# What squares of pair operators can't prove: 4 electrons in 5 orbitals of silylacetylene with its C1–C2 bond stretched to 1.40 Å

Silylacetylene (C₂H₄Si, SMILES C#C[SiH3], with its heavy atoms numbered from the left), with its C1–C2 bond stretched from 1.20 to 1.40 Å. Its heavy atoms lie along y. We keep 4 electrons in 5 localized RHF/def2-SVP orbitals, and freeze the other 26. Filled in the mean field: 1 = πx(C1–C2), 2 = πz(C1–C2). Empty: 3 = πx*(C1–C2), 4 = πz*(C1–C2), 5 = σ*(C1–C2).

H = Σ h_pq E_pq + ½ Σ (pq|rs) (E_pq E_rs − δ_qr E_ps), where E_pq = a†_p↑ a_q↑ + a†_p↓ a_q↓. It is defined by these rounded integrals, in units of 10 millihartree, with h_pq = h_qp and (pq|rs) = (qp|rs) = (rs|pq). Any others are zero.
h11 = −159, h22 = −159, h33 = −137, h44 = −137, h55 = −110, h13 = 1, h24 = 1
(11|11) = 43, (11|22) = 40, (11|33) = 45, (11|44) = 42, (11|55) = 50, (22|22) = 43, (22|33) = 42, (22|44) = 45, (22|55) = 50, (33|33) = 50, (33|44) = 46, (33|55) = 53, (44|44) = 50, (44|55) = 53, (55|55) = 71
(12|12) = 2, (13|13) = 14, (14|14) = 1, (15|15) = 3, (23|23) = 1, (24|24) = 14, (25|25) = 3, (34|34) = 2, (35|35) = 5, (45|45) = 5
(55|13) = −1, (55|24) = −1
(12|34) = 2, (13|24) = 11, (14|23) = 1

Proved bounds are rounded outwards, and gaps and percentages come from the printed numbers. Means, estimates and other approximate numbers below are rounded one at a time, so a list of them can miss its exact total in the last digit, and one that shows as zero may just be small.

A lower bound L on the lowest energy E of 4 electrons is proved by writing H − L as a sum of squares |A|² = A†A, plus terms that vanish for 4 electrons. Suppose that each A is a linear combination of annihilators and products of two annihilators, or is the adjoint of one. These are the D and Q conditions on the two-electron density matrix. How high can L be? It can't exceed the mean of H under any linear rule for taking means that gives 1 the mean 1, those vanishing terms the mean 0, and each such square a nonnegative mean, even if no state has those means. The aim is to build such a rule by hand, with as low an energy as possible, and then to find a square of another type that rules it out.

## How pairs couple

The mean-field determinant Φ = |22000⟩ has the energy −2·159 − 2·159 + 43 + 43 + 4·40 − 2·2 = −394. Let P_pp = a_p↓ a_p↑ and P_pq = a_q↓ a_p↑ + a_p↓ a_q↑ remove singlet pairs, and let R_pq = (√2 a_q↑ a_p↑, a_q↓ a_p↑ + a_q↑ a_p↓, √2 a_q↓ a_p↓) remove a triplet pair. Write P12 for P_pq with p = 1 and q = 2, and so on. Each of these operators with p ≠ q is √2 times a normalized one.

H moves a normalized pair from the filled orbitals i, j to the empty orbitals a, b with the amplitude (ia|jb) + (ib|ja) for a singlet and (ia|jb) − (ib|ja) for a triplet, except that each doubly occupied orbital brings a factor 1/√2. Where that factor occurs once, we use 0.7, which keeps the numbers rational and just shrinks that excitation by 1%.

| singlet from | to 33 | to 34 | to 35 | to 44 | to 45 | to 55 |
| --- | --- | --- | --- | --- | --- | --- |
| 11 | 14 | 0 | 0 | 1 | 0 | 3 |
| 12 | 0 | 12 | 0 | 0 | 0 | 0 |
| 22 | 1 | 0 | 0 | 14 | 0 | 3 |

| triplet from | to 34 | to 35 | to 45 |
| --- | --- | --- | --- |
| 12 | 10 | 0 | 0 |

## A density matrix that no state has

In a real state, each excitation with the amplitude t has to be paid for with a probability t² of being excited. But pair operators can't tell whether several excitations share the same probability. Choose some filled orbitals and as many empty ones, and let Ω be Φ with all the electrons of the first moved into the second. Match the pairs in the first set one-to-one with those in the second, singlets with singlets and triplets with triplets, and let χ be the sum of those pair excitations of Φ, each with the sign that lowers the energy. Then take means with
ρ = (|Φ⟩⟨Φ| + t |χ⟩⟨Φ| + t |Φ⟩⟨χ| + t² |Ω⟩⟨Ω|)/(1 + t²).
With two or more orbitals in each set, this isn't a positive operator. But if A removes two electrons, with the vectors of coefficients x on the chosen filled pairs and y on the chosen empty ones, then |AΦ| ≥ |x|, |AΩ| ≥ |y| and |⟨Aχ|AΦ⟩| ≤ |x||y|. So the mean of |A|² is at least (|x| − t|y|)²/(1 + t²) ≥ 0. The same holds if A adds two, with x and y exchanged, and operators that add or remove one electron don't see χ at all. With v = −⟨χ|H|Φ⟩, which is the sum of the sizes of the matched amplitudes with each triplet counted three times, and Δ for the energy of Ω above Φ, the mean of H lies (2tv − t²Δ)/(1 + t²) below that in Φ. The best t makes this √(Δ²/4 + v²) − Δ/2. Of the choices that empty just one orbital, the table has only the main ones.

| emptied | filled | v for the best matching | Δ | lowering |
| --- | --- | --- | --- | --- |
| 1 | 3 | 14 | 61 | 3.06 |
| 2 | 4 | 14 | 61 | 3.06 |
| 12 | 34 | 14 + 12 + 14 + 3·10 = 70 | 126 | 31.18 |
| 12 | 35 | 14 + 3 = 17 | 223 | 1.29 |
| 12 | 45 | 3 + 14 = 17 | 223 | 1.29 |

The best choice has Ω = |00220⟩ and
χ = (−P33†P11 − 0.5 P34†P12 − P44†P22 − 0.5 R34†·R12) Φ.
The best t is the unrounded lowering divided by v, so take t = 0.45. The mean of H is then −394 − 37.485/1.2025 ≤ −425.17, and no proof from these squares can give a higher L.

For comparison, diagonalizing gives E ≈ −402.39, and solving the semidefinite program shows that the best such proof gives L ≈ −425.28 (both computed, not proved). So the true correlation energy is about 8.39, these squares allow 31.28, and ρ accounts for 99.5% of the difference.

## Looking for a square that it makes negative

The flaw in ρ is that one rare event, Ω, supports many excitations at once. An operator that undoes one electron's excitation can see that, because it meets every pair excitation that this electron is part of. So try squares of A + Σ c B, where A is E_ia, or the spin vector S_ia = ½ a_i† σ a_a with σ the Pauli matrices, and each B is an excitation E_bj or S_bj. Here i and j are among the orbitals that Ω empties, and a and b among those that it fills. Leaving out the factor 1/(1 + t²), the mean of |E_ia|² is 2t², from Ω, that of |E_bj|² is 2, from Φ, and that of E_ia†E_bj is t m, where m = ⟨χ|E_ai E_bj|Φ⟩. Different B have no cross terms. The best coefficients are therefore c = −t m/2, and leave (2 − Σ m²/2) t². For spin vectors, with m = ⟨χ|S_ai·S_bj|Φ⟩, each 2 becomes 1.5.

| A | m | lowest mean, divided by t² |
| --- | --- | --- |
| E13 | −2 with E31, −4 with E42 | −8.00 |
| E24 | −4 with E31, −2 with E42 | −8.00 |

The lowest mean is exactly zero for the other choices of A, which are E14, E23, S13, S14, S23 and S24.

So ρ fails the G condition. Take the square |E13 + 0.45 E31 + 0.9 E42|². Its values in Φ, between Φ and χ, and in Ω are 2.025, −4.5 and 2, so its mean is
(2.025 − 9 t + 2 t²)/(1 + t²) ≈ −1.3.
A square can't have a negative mean in any state, so no state, pure or mixed, has the one- and two-electron density matrices of ρ.

## What such squares add to the proof

A square can raise L only if it is negative under every rule that reaches L, and it stays useful in a tight proof only if it is nearly zero in the true ground state. These can pull apart, so beside each of the most negative ones, up to five in all, try the same operators with the coefficients that make it smallest in the ground state. The last column is the rise in the best L when that one square is allowed too (computed, not proved).

| operator to square | mean with ρ | mean in the ground state | rise in L |
| --- | --- | --- | --- |
| E13 + 0.45 E31 + 0.9 E42 | −1.347 | 1.282 | 4.86 |
| E13 + 0.16 E31 + 0.16 E42 | −0.297 | 0.006 | 3.28 |
| E24 + 0.9 E31 + 0.45 E42 | −1.347 | 1.282 | 4.86 |
| E24 + 0.16 E31 + 0.16 E42 | −0.297 | 0.006 | 3.28 |

## Result

It is proved that squares of pair operators alone can't give a bound above −425.17 for this Hamiltonian, which is about 228 millihartree below the computed E. With all the squares in the last table they would give about −418.15, and with every square of a one-electron operator (the full G condition) about −402.74.

# The same method for 4 electrons in 5 orbitals of silylacetylene with its C1–C2 bond stretched to 2.05 Å

Silylacetylene (C₂H₄Si, SMILES C#C[SiH3], with its heavy atoms numbered from the left), with its C1–C2 bond stretched from 1.20 to 2.05 Å. Its heavy atoms lie along y. We keep 4 electrons in 5 localized RHF/def2-SVP orbitals, and freeze the other 26. Filled in the mean field: 1 = πx(C1–C2), 2 = πz(C1–C2). Empty: 3 = πx*(C1–C2), 4 = πz*(C1–C2), 5 = σ*(C1–C2).

H = Σ h_pq E_pq + ½ Σ (pq|rs) (E_pq E_rs − δ_qr E_ps), where E_pq = a†_p↑ a_q↑ + a†_p↓ a_q↓. It is defined by these rounded integrals, in units of 10 millihartree, with h_pq = h_qp and (pq|rs) = (qp|rs) = (rs|pq). Any others are zero.
h11 = −135, h22 = −135, h33 = −129, h44 = −129, h55 = −141, h13 = 7, h24 = 7
(11|11) = 37, (11|22) = 34, (11|33) = 39, (11|44) = 36, (11|55) = 42, (22|22) = 37, (22|33) = 36, (22|44) = 39, (22|55) = 42, (33|33) = 44, (33|44) = 41, (33|55) = 45, (44|44) = 44, (44|55) = 45, (55|55) = 60
(12|12) = 1, (13|13) = 15, (14|14) = 1, (15|15) = 2, (23|23) = 1, (24|24) = 15, (25|25) = 2, (34|34) = 2, (35|35) = 3, (45|45) = 3
(11|13) = −3, (11|24) = −2, (22|13) = −2, (22|24) = −3, (33|13) = 2, (33|24) = 2, (44|13) = 2, (44|24) = 2, (55|13) = −4, (55|24) = −4
(12|34) = 1, (13|24) = 13, (14|23) = 1

A lower bound L on the lowest energy E of 4 electrons is proved by writing H − L as a sum of squares |A|² = A†A, plus terms that vanish for 4 electrons. Suppose that each A is a linear combination of annihilators and products of two annihilators, or is the adjoint of one.

## How pairs couple

The mean-field determinant Φ = |22000⟩ has the energy −2·135 − 2·135 + 37 + 37 + 4·34 − 2·1 = −332.

| singlet from | to 33 | to 34 | to 35 | to 44 | to 45 | to 55 |
| --- | --- | --- | --- | --- | --- | --- |
| 11 | 15 | 0 | 0 | 1 | 0 | 2 |
| 12 | 0 | 14 | 0 | 0 | 0 | 0 |
| 22 | 1 | 0 | 0 | 15 | 0 | 2 |

| triplet from | to 34 | to 35 | to 45 |
| --- | --- | --- | --- |
| 12 | 12 | 0 | 0 |

## A density matrix that no state has

Of the choices that empty just one orbital, the table has only the main ones.

| emptied | filled | v for the best matching | Δ | lowering |
| --- | --- | --- | --- | --- |
| 1 | 3 | 15 | 27 | 6.68 |
| 2 | 4 | 15 | 27 | 6.68 |
| 12 | 34 | 15 + 14 + 15 + 3·12 = 80 | 64 | 54.16 |
| 12 | 35 | 15 + 2 = 17 | 70 | 3.91 |
| 12 | 45 | 2 + 15 = 17 | 70 | 3.91 |

The best choice has Ω = |00220⟩ and
χ = (−P33†P11 − 0.5 P34†P12 − P44†P22 − 0.5 R34†·R12) Φ.
The best t is the unrounded lowering divided by v, so take t = 0.68. The mean of H is then −332 − 79.2064/1.4624 ≤ −386.16, and no proof from these squares can give a higher L.

For comparison, diagonalizing gives E ≈ −347.00, and solving the semidefinite program shows that the best such proof gives L ≈ −390.00 (both computed, not proved). So the true correlation energy is about 15.00, these squares allow 58.00, and ρ accounts for 91% of the difference.

## Looking for a square that it makes negative

| A | m | lowest mean, divided by t² |
| --- | --- | --- |
| E13 | −2 with E31, −4 with E42 | −8.00 |
| E24 | −4 with E31, −2 with E42 | −8.00 |

The lowest mean is exactly zero for the other choices of A, which are E14, E23, S13, S14, S23 and S24.

So ρ fails the G condition. Take the square |E13 + 0.68 E31 + 1.36 E42|². Its values in Φ, between Φ and χ, and in Ω are 4.624, −6.8 and 2, so its mean is
(4.624 − 13.6 t + 2 t²)/(1 + t²) ≈ −2.5.
A square can't have a negative mean in any state, so no state, pure or mixed, has the one- and two-electron density matrices of ρ.

## What such squares add to the proof

The last column is the rise in the best L when that one square is allowed too (computed, not proved).

| operator to square | mean with ρ | mean in the ground state | rise in L |
| --- | --- | --- | --- |
| E13 + 0.68 E31 + 1.36 E42 | −2.530 | 2.906 | 7.16 |
| E13 + 0.31 E31 + 0.17 E42 | −0.406 | 0.032 | 0.00 |
| E24 + 1.36 E31 + 0.68 E42 | −2.530 | 2.906 | 7.16 |
| E24 + 0.17 E31 + 0.31 E42 | −0.406 | 0.032 | 0.00 |

## Result

It is proved that squares of pair operators alone can't give a bound above −386.16 for this Hamiltonian, which is about 392 millihartree below the computed E. With all the squares in the last table they would give about −382.09, and with every square of a one-electron operator (the full G condition) about −348.23.

# The same method for one C–H σ bond and one C–O σ bond of dimethylformamide

Dimethylformamide (C₃H₇NO, SMILES CN(C)C=O, with its heavy atoms numbered from the left). Bond lengths in Å: C4–O 1.21; C4–H12 1.11. We keep 4 electrons in 4 localized RHF/6-31G orbitals, and freeze the other 36. Filled in the mean field: 1 = σ(C4–H12), 2 = σ(C4–O). Empty: 3 = σ*(C4–O), 4 = σ*(C4–H12).

H = Σ h_pq E_pq + ½ Σ (pq|rs) (E_pq E_rs − δ_qr E_ps), where E_pq = a†_p↑ a_q↑ + a†_p↓ a_q↓. It is defined by these rounded integrals, in millihartree, with h_pq = h_qp and (pq|rs) = (qp|rs) = (rs|pq). Any others are zero.
h11 = −2247, h22 = −2936, h33 = −1344, h44 = −1360, h12 = −107, h13 = −53, h14 = −218, h23 = −47, h24 = −19, h34 = −70
(11|11) = 699, (11|22) = 411, (11|33) = 431, (11|44) = 641, (22|22) = 896, (22|33) = 766, (22|44) = 430, (33|33) = 712, (33|44) = 445, (44|44) = 637
(12|12) = 11, (13|13) = 24, (14|14) = 159, (23|23) = 178, (24|24) = 14, (34|34) = 25
(11|12) = 15, (11|13) = −13, (11|14) = 15, (11|23) = 75, (11|24) = 21, (11|34) = 12, (22|12) = −5, (22|13) = 40, (22|14) = 106, (22|23) = −92, (22|24) = −14, (33|12) = −4, (33|13) = 27, (33|14) = 110, (33|23) = −62, (33|24) = −12, (33|34) = −5, (44|12) = 9, (44|13) = −13, (44|23) = 71, (44|24) = 14, (44|34) = 7
(12|13) = 11, (12|14) = 8, (12|23) = 14, (12|24) = 10, (12|34) = 13, (13|14) = 8, (13|23) = −13, (13|24) = 10, (13|34) = 17, (14|23) = 34, (14|24) = −4, (14|34) = −15, (23|24) = 4, (23|34) = −9, (24|34) = 15

A lower bound L on the lowest energy E of 4 electrons is proved by writing H − L as a sum of squares |A|² = A†A, plus terms that vanish for 4 electrons. Suppose that each A is a linear combination of annihilators and products of two annihilators, or is the adjoint of one.

## How pairs couple

The mean-field determinant Φ = |2200⟩ has the energy −2·2247 − 2·2936 + 699 + 896 + 4·411 − 2·11 = −7149.

| singlet from | to 33 | to 34 | to 44 |
| --- | --- | --- | --- |
| 11 | 24 | 11.2 | 159 |
| 12 | −18.2 | 44 | −5.6 |
| 22 | 178 | 5.6 | 14 |

| triplet from | to 34 |
| --- | --- |
| 12 | −24 |

## A density matrix that no state has

Of the choices that empty just one orbital, the table has only the main ones.

| emptied | filled | v for the best matching | Δ | lowering |
| --- | --- | --- | --- | --- |
| 1 | 4 | 159 | 1782 | 14.1 |
| 2 | 3 | 178 | 3054 | 10.3 |
| 12 | 34 | 159 + 44 + 178 + 3·24 = 453 | 4820 | 42.2 |

The best choice has Ω = |0022⟩ and
χ = (−P44†P11 − 0.5 P34†P12 − P33†P22 + 0.5 R34†·R12) Φ.
The best t is the unrounded lowering divided by v, so take t = 0.093. The mean of H is then −7149 − 42.56982/1.008649 ≤ −7191.2, and no proof from these squares can give a higher L.

For comparison, diagonalizing gives E ≈ −7175.3, and solving the semidefinite program shows that the best such proof gives L ≈ −7201.9 (both computed, not proved). So the true correlation energy is about 26.3, these squares allow 52.9, and ρ accounts for 60% of the difference.

## Looking for a square that it makes negative

| A | m | lowest mean, divided by t² |
| --- | --- | --- |
| E14 | −2 with E41, −4 with E32 | −8.00 |
| E23 | −4 with E41, −2 with E32 | −8.00 |

The lowest mean is exactly zero for the other choices of A, which are E13, E24, S13, S14, S23 and S24.

So ρ fails the G condition. Take the square |E14 + 0.09 E41 + 0.19 E32|². Its values in Φ, between Φ and χ, and in Ω are 0.0884, −0.94 and 2, so its mean is
(0.0884 − 1.88 t + 2 t²)/(1 + t²) ≈ −0.069.
A square can't have a negative mean in any state, so no state, pure or mixed, has the one- and two-electron density matrices of ρ.

## What such squares add to the proof

The last column is the rise in the best L when that one square is allowed too (computed, not proved).

| operator to square | mean with ρ | mean in the ground state | rise in L |
| --- | --- | --- | --- |
| E14 + 0.09 E41 + 0.19 E32 | −0.069 | 0.059 | 0.4 |
| E14 + 0.09 E41 + 0.02 E32 | −0.014 | 0.000 | 10.1 |
| E23 + 0.19 E41 + 0.09 E32 | −0.069 | 0.061 | 0.4 |
| E23 + 0.02 E41 + 0.06 E32 | −0.012 | 0.000 | 8.9 |

## Result

It is proved that squares of pair operators alone can't give a bound above −7191.2 for this Hamiltonian, which is about 16 millihartree below the computed E. With all the squares in the last table they would give about −7184.4, and with every square of a one-electron operator (the full G condition) about −7175.9.

# The same method for one C–H σ bond and one C–O σ bond of dimethylformamide with its C4–O bond stretched to 1.80 Å

Dimethylformamide (C₃H₇NO, SMILES CN(C)C=O, with its heavy atoms numbered from the left), with its C4–O bond stretched from 1.21 to 1.80 Å. Bond lengths in Å: C4–H12 1.11. We keep 4 electrons in 4 localized RHF/6-31G orbitals, and freeze the other 36. Filled in the mean field: 1 = σ(C4–H12), 2 = σ(C4–O). Empty: 3 = σ*(C4–O), 4 = σ*(C4–H12).

H = Σ h_pq E_pq + ½ Σ (pq|rs) (E_pq E_rs − δ_qr E_ps), where E_pq = a†_p↑ a_q↑ + a†_p↓ a_q↓. It is defined by these rounded integrals, in millihartree, with h_pq = h_qp and (pq|rs) = (qp|rs) = (rs|pq). Any others are zero.
h11 = −2193, h22 = −1947, h33 = −1261, h44 = −1314, h12 = −149, h13 = 1, h14 = −185, h23 = −241, h24 = −42, h34 = −33
(11|11) = 692, (11|22) = 390, (11|33) = 320, (11|44) = 640, (22|22) = 609, (22|33) = 549, (22|44) = 399, (33|33) = 664, (33|44) = 325, (44|44) = 641
(12|12) = 17, (13|13) = 15, (14|14) = 161, (23|23) = 163, (24|24) = 22, (34|34) = 13
(11|12) = 29, (11|13) = −26, (11|14) = 8, (11|23) = 98, (11|24) = 33, (11|34) = 10, (22|12) = 9, (22|13) = 22, (22|14) = 97, (22|23) = 52, (22|24) = −12, (22|34) = −12, (33|12) = −8, (33|13) = 36, (33|14) = 69, (33|23) = −97, (33|24) = −12, (33|34) = −8, (44|12) = 21, (44|13) = −25, (44|14) = −11, (44|23) = 103, (44|24) = 25, (44|34) = 6
(12|13) = 8, (12|14) = 12, (12|23) = 18, (12|24) = 16, (12|34) = 10, (13|14) = 7, (13|23) = −19, (13|24) = 7, (13|34) = 7, (14|23) = 40, (14|24) = −5, (14|34) = −17, (23|24) = 1, (23|34) = −8, (24|34) = 15

A lower bound L on the lowest energy E of 4 electrons is proved by writing H − L as a sum of squares |A|² = A†A, plus terms that vanish for 4 electrons. Suppose that each A is a linear combination of annihilators and products of two annihilators, or is the adjoint of one.

## How pairs couple

The mean-field determinant Φ = |2200⟩ has the energy −2·2193 − 2·1947 + 692 + 609 + 4·390 − 2·17 = −5453.

| singlet from | to 33 | to 34 | to 44 |
| --- | --- | --- | --- |
| 11 | 15 | 9.8 | 161 |
| 12 | −26.6 | 47 | −7 |
| 22 | 163 | 1.4 | 22 |

| triplet from | to 34 |
| --- | --- |
| 12 | −33 |

## A density matrix that no state has

Of the choices that empty just one orbital, the table has only the main ones.

| emptied | filled | v for the best matching | Δ | lowering |
| --- | --- | --- | --- | --- |
| 1 | 4 | 161 | 1733 | 14.8 |
| 2 | 3 | 163 | 1151 | 22.6 |
| 12 | 34 | 161 + 47 + 163 + 3·33 = 470 | 2882 | 74.7 |

The best choice has Ω = |0022⟩ and
χ = (−P44†P11 − 0.5 P34†P12 − P33†P22 + 0.5 R34†·R12) Φ.
The best t is the unrounded lowering divided by v, so take t = 0.16. The mean of H is then −5453 − 76.6208/1.0256 ≤ −5527.7, and no proof from these squares can give a higher L.

For comparison, diagonalizing gives E ≈ −5496.3, and solving the semidefinite program shows that the best such proof gives L ≈ −5534.4 (both computed, not proved). So the true correlation energy is about 43.3, these squares allow 81.4, and ρ accounts for 82% of the difference.

## Looking for a square that it makes negative

| A | m | lowest mean, divided by t² |
| --- | --- | --- |
| E14 | −2 with E41, −4 with E32 | −8.00 |
| E23 | −4 with E41, −2 with E32 | −8.00 |

The lowest mean is exactly zero for the other choices of A, which are E13, E24, S13, S14, S23 and S24.

So ρ fails the G condition. Take the square |E14 + 0.16 E41 + 0.32 E32|². Its values in Φ, between Φ and χ, and in Ω are 0.256, −1.6 and 2, so its mean is
(0.256 − 3.2 t + 2 t²)/(1 + t²) ≈ −0.20.
A square can't have a negative mean in any state, so no state, pure or mixed, has the one- and two-electron density matrices of ρ.

## What such squares add to the proof

The last column is the rise in the best L when that one square is allowed too (computed, not proved).

| operator to square | mean with ρ | mean in the ground state | rise in L |
| --- | --- | --- | --- |
| E14 + 0.16 E41 + 0.32 E32 | −0.200 | 0.171 | 4.0 |
| E14 + 0.09 E41 + 0.03 E32 | −0.026 | 0.000 | 12.1 |
| E23 + 0.32 E41 + 0.16 E32 | −0.200 | 0.170 | 3.5 |
| E23 + 0.03 E41 + 0.15 E32 | −0.035 | 0.006 | 5.0 |

## Result

It is proved that squares of pair operators alone can't give a bound above −5527.7 for this Hamiltonian, which is about 31 millihartree below the computed E. With all the squares in the last table they would give about −5515.2, and with every square of a one-electron operator (the full G condition) about −5497.1.

# The same method for 4 electrons in 4 orbitals of dimethylformamide with its C4–O bond stretched to 2.55 Å

Dimethylformamide (C₃H₇NO, SMILES CN(C)C=O, with its heavy atoms numbered from the left), with its C4–O bond stretched from 1.21 to 2.55 Å. Bond lengths in Å: C4–H12 1.11. We keep 4 electrons in 4 localized RHF/6-31G orbitals, and freeze the other 36. Filled in the mean field: 1 = σ(C4–H12), 2 = sp(C4). Empty: 3 = p(O), 4 = σ*(C4–H12).

H = Σ h_pq E_pq + ½ Σ (pq|rs) (E_pq E_rs − δ_qr E_ps), where E_pq = a†_p↑ a_q↑ + a†_p↓ a_q↓. It is defined by these rounded integrals, in millihartree, with h_pq = h_qp and (pq|rs) = (qp|rs) = (rs|pq). Any others are zero.
h11 = −2182, h22 = −1835, h33 = −865, h44 = −1323, h12 = −161, h13 = 27, h14 = −192, h23 = −222, h24 = −50, h34 = −15
(11|11) = 687, (11|22) = 408, (11|33) = 204, (11|44) = 638, (22|22) = 609, (22|33) = 323, (22|44) = 426, (33|33) = 741, (33|44) = 208, (44|44) = 639
(12|12) = 19, (13|13) = 5, (14|14) = 161, (23|23) = 59, (24|24) = 29, (34|34) = 4
(11|12) = 22, (11|13) = −22, (11|14) = 1, (11|23) = 69, (11|24) = 40, (11|34) = 7, (22|12) = 19, (22|13) = 1, (22|14) = 105, (22|23) = 90, (22|24) = −14, (22|34) = −8, (33|12) = −3, (33|13) = 29, (33|14) = 30, (33|23) = −107, (33|24) = −9, (33|34) = −5, (44|12) = 15, (44|13) = −21, (44|14) = −6, (44|23) = 74, (44|24) = 30, (44|34) = 4
(12|13) = 5, (12|14) = 15, (12|23) = 6, (12|24) = 18, (12|34) = 5, (13|14) = 4, (13|23) = −8, (13|24) = 3, (13|34) = 1, (14|23) = 26, (14|24) = −9, (14|34) = −11, (23|24) = −1, (23|34) = −2, (24|34) = 9

A lower bound L on the lowest energy E of 4 electrons is proved by writing H − L as a sum of squares |A|² = A†A, plus terms that vanish for 4 electrons. Suppose that each A is a linear combination of annihilators and products of two annihilators, or is the adjoint of one.

## How pairs couple

The mean-field determinant Φ = |2200⟩ has the energy −2·2182 − 2·1835 + 687 + 609 + 4·408 − 2·19 = −5144.

| singlet from | to 33 | to 34 | to 44 |
| --- | --- | --- | --- |
| 11 | 5 | 5.6 | 161 |
| 12 | −11.2 | 29 | −12.6 |
| 22 | 59 | −1.4 | 29 |

| triplet from | to 34 |
| --- | --- |
| 12 | −23 |

## A density matrix that no state has

Of the choices that empty just one orbital, the table has only the main ones.

| emptied | filled | v for the best matching | Δ | lowering |
| --- | --- | --- | --- | --- |
| 1 | 4 | 161 | 1722 | 14.9 |
| 12 | 34 | 161 + 29 + 59 + 3·23 = 318 | 2972 | 33.6 |

The best choice has Ω = |0022⟩ and
χ = (−P44†P11 − 0.5 P34†P12 − P33†P22 + 0.5 R34†·R12) Φ.
The best t is the unrounded lowering divided by v, so take t = 0.11. The mean of H is then −5144 − 33.9988/1.0121 ≤ −5177.5, and no proof from these squares can give a higher L.

For comparison, diagonalizing gives E ≈ −5165.5, and solving the semidefinite program shows that the best such proof gives L ≈ −5188.4 (both computed, not proved). So the true correlation energy is about 21.5, these squares allow 44.4, and ρ accounts for 52% of the difference.

## Looking for a square that it makes negative

| A | m | lowest mean, divided by t² |
| --- | --- | --- |
| E14 | −2 with E41, −4 with E32 | −8.00 |
| E23 | −4 with E41, −2 with E32 | −8.00 |

The lowest mean is exactly zero for the other choices of A, which are E13, E24, S13, S14, S23 and S24.

So ρ fails the G condition. Take the square |E14 + 0.11 E41 + 0.22 E32|². Its values in Φ, between Φ and χ, and in Ω are 0.121, −1.1 and 2, so its mean is
(0.121 − 2.2 t + 2 t²)/(1 + t²) ≈ −0.096.
A square can't have a negative mean in any state, so no state, pure or mixed, has the one- and two-electron density matrices of ρ.

## What such squares add to the proof

The last column is the rise in the best L when that one square is allowed too (computed, not proved).

| operator to square | mean with ρ | mean in the ground state | rise in L |
| --- | --- | --- | --- |
| E14 + 0.11 E41 + 0.22 E32 | −0.096 | 0.069 | 5.7 |
| E14 + 0.09 E41 + 0.04 E32 | −0.031 | 0.001 | 14.7 |
| E23 + 0.22 E41 + 0.11 E32 | −0.096 | 0.081 | 0.8 |
| E23 + 0.04 E41 + 0.06 E32 | −0.027 | 0.009 | 0.0 |

## Result

It is proved that squares of pair operators alone can't give a bound above −5177.5 for this Hamiltonian, which is about 12 millihartree below the computed E. With all the squares in the last table they would give about −5172.7, and with every square of a one-electron operator (the full G condition) about −5166.0.